The one-dimensional soft-Coulomb model of [Be–H–He]³⁺

Four electrons on a continuous line repel by w(r) = 1/√(r² + 0.5625), in atomic units. Fixed nuclei of charges 4, 1 and 2 at x = −2.5, 0 and 2.5 attract each with v(x) = −4/√((x + 2.5)² + 0.5625) − 1/√(x² + 0.5625) − 2/√((x − 2.5)² + 0.5625). E is the lowest singlet. Nuclear repulsion is not included.

Bounds, including those on v, orbital energies and Onsager's cost, are rounded outwards (lower ones down, upper ones up). Gaps and the percentage recovered come from the printed numbers.

Cutting the line at ±9 with Neumann conditions can only lower E, and v ≥ −0.896 outside. With one, two, three or four electrons out there, their repulsion dropped and the rest bounded as below, the energy is at least −11.653 − 0.896 = −12.549, −8.897 − 2 × 0.896 = −10.689, −4.962 − 3 × 0.896 = −7.650 or −4 × 0.896 = −3.584. So a lower bound for |x| < 9 holds on the whole line, up to −12.549.

At the nuclei, v(−2.5) = −16/3 − 1/√6.8125 − 2/√25.5625 = −6.112, v(0) = −4/√6.8125 − 4/3 − 2/√6.8125 = −3.632 and v(2.5) = −4/√25.5625 − 1/√6.8125 − 8/3 = −3.841. Inside the cuts, orbitals 1 to 6 have energies of at least −4.962, −3.474, −3.185, −2.793, −2.195, −1.766. Dropping w gives E ≥ −2 × 4.962 − 2 × 3.474 = −16.872.

Onsager: w is positive definite, so the four electrons with countercharges 1.8, 0.8 and 0.9 at −2.5, 0 and 2.5 have energy ≥ 0, self-terms included. In place of their repulsion, v becomes −2.2/√((x + 2.5)² + 0.5625) − 0.2/√(x² + 0.5625) − 1.1/√((x − 2.5)² + 0.5625), at a cost of ½(4 + 1.8² + 0.8² + 0.9²)w(0) + 2.16w(2.5) + 1.62w(5) ≤ 6.942. The new levels inside the cuts give E ≥ −2 × 2.427 − 2 × 1.541 − 6.942 = −14.878, recovering 62% of w's effect (about 3.20).

A preliminary trial state gives E ≤ −13.67. Bazley's inequality w ≥ P[P(w + c)⁻¹P]⁻¹P − c holds for any projection P and shift c > 0. If P keeps the orbital products with energy under the cutoff −13.67 + 6c, all others stay at or above −13.67, and a finite matrix gives the bound. Projected singly, the pairs in the orbitals (1,1,2,2), even or odd under exchange, would trade means for harmonic means:
pair | number | ⟨w⟩ | 1/⟨1/(w + 0.2)⟩ − 0.2
(1,1) even | 1 | 1.048 | 0.989
(1,2) odd | 3 | 0.657 − 0.080 ≈ 0.577 | 0.509
(1,2) even | 1 | 0.657 + 0.080 ≈ 0.737 | 0.603
(2,2) even | 1 | 0.714 | 0.574
First order is about −16.872 + 1.048 + 3 × 0.577 + 0.737 + 0.714 ≈ −12.642. The cutoff −12.47 keeps 96 singlets and gives −13.696. The best trial state's main configurations in the first eight orbitals have these uncertified weights.
orbitals | energy | in that matrix's lowest state | in the best trial state
(1,1,2,3) | −2 × 4.962 − 3.474 − 3.185 = −16.583 | 0.6402 | 0.6372
(1,1,2,2) | −2 × 4.962 − 2 × 3.474 = −16.872 | 0.1368 | 0.1359
(1,1,3,3) | −2 × 4.962 − 2 × 3.185 = −16.294 | 0.1320 | 0.1335
(1,1,2,4) | −2 × 4.962 − 3.474 − 2.793 = −16.191 | 0.0444 | 0.0433
(1,1,4,4) | −2 × 4.962 − 2 × 2.793 = −15.510 | 0.0113 | 0.0118
(1,1,3,6) | −2 × 4.962 − 3.185 − 1.766 = −14.875 | 0.0069 | 0.0072
(1,1,2,5) | −2 × 4.962 − 3.474 − 2.195 = −15.593 | 0.0054 | 0.0051
all others | – | 0.0230 | 0.0260

Rayleigh–Ritz with walls at ±9 gives upper bounds, and gaps are relative to w's effect, 3.20.
c | cutoff | Neumann states | lower | upper | gap | time
0.2 | −12.47 | 96 | −13.696 | −13.669 | 0.84% | 60 ms
0.5 | −10.67 | 310 | −13.6816 | −13.6726 | 0.28% | 0.13 s
1 | −7.67 | 1419 | −13.6760 | −13.6737 | 0.072% | 1.1 s
So −13.6760 ≤ E ≤ −13.6737. The trial state has ⟨Σw⟩ ≈ 2.81 and largest natural occupations 1.995, 1.802, 0.193, 0.006, with 2.05, 0.79 and 1.16 electrons nearest to x = −2.5, 0 and 2.5.

Moving the three nuclei gives:
spacings | nuclear repulsion | that plus E
1.5, 1.5 | 6w(1.5) + 8w(3) = 6.1648 | [−9.5550, −9.5496]
2, 2 | 6w(2) + 8w(4) = 4.7747 | [−9.7432, −9.7382]
2.5, 2.5 | 6w(2.5) + 8w(5) = 3.88108 | [−9.7950, −9.7926]
3, 3 | 6w(3) + 8w(6) = 3.2633 | [−9.8233, −9.8142]
4, 4 | 6w(4) + 8w(8) = 2.4699 | [−9.8459, −9.8360]
The total falls at each step outwards.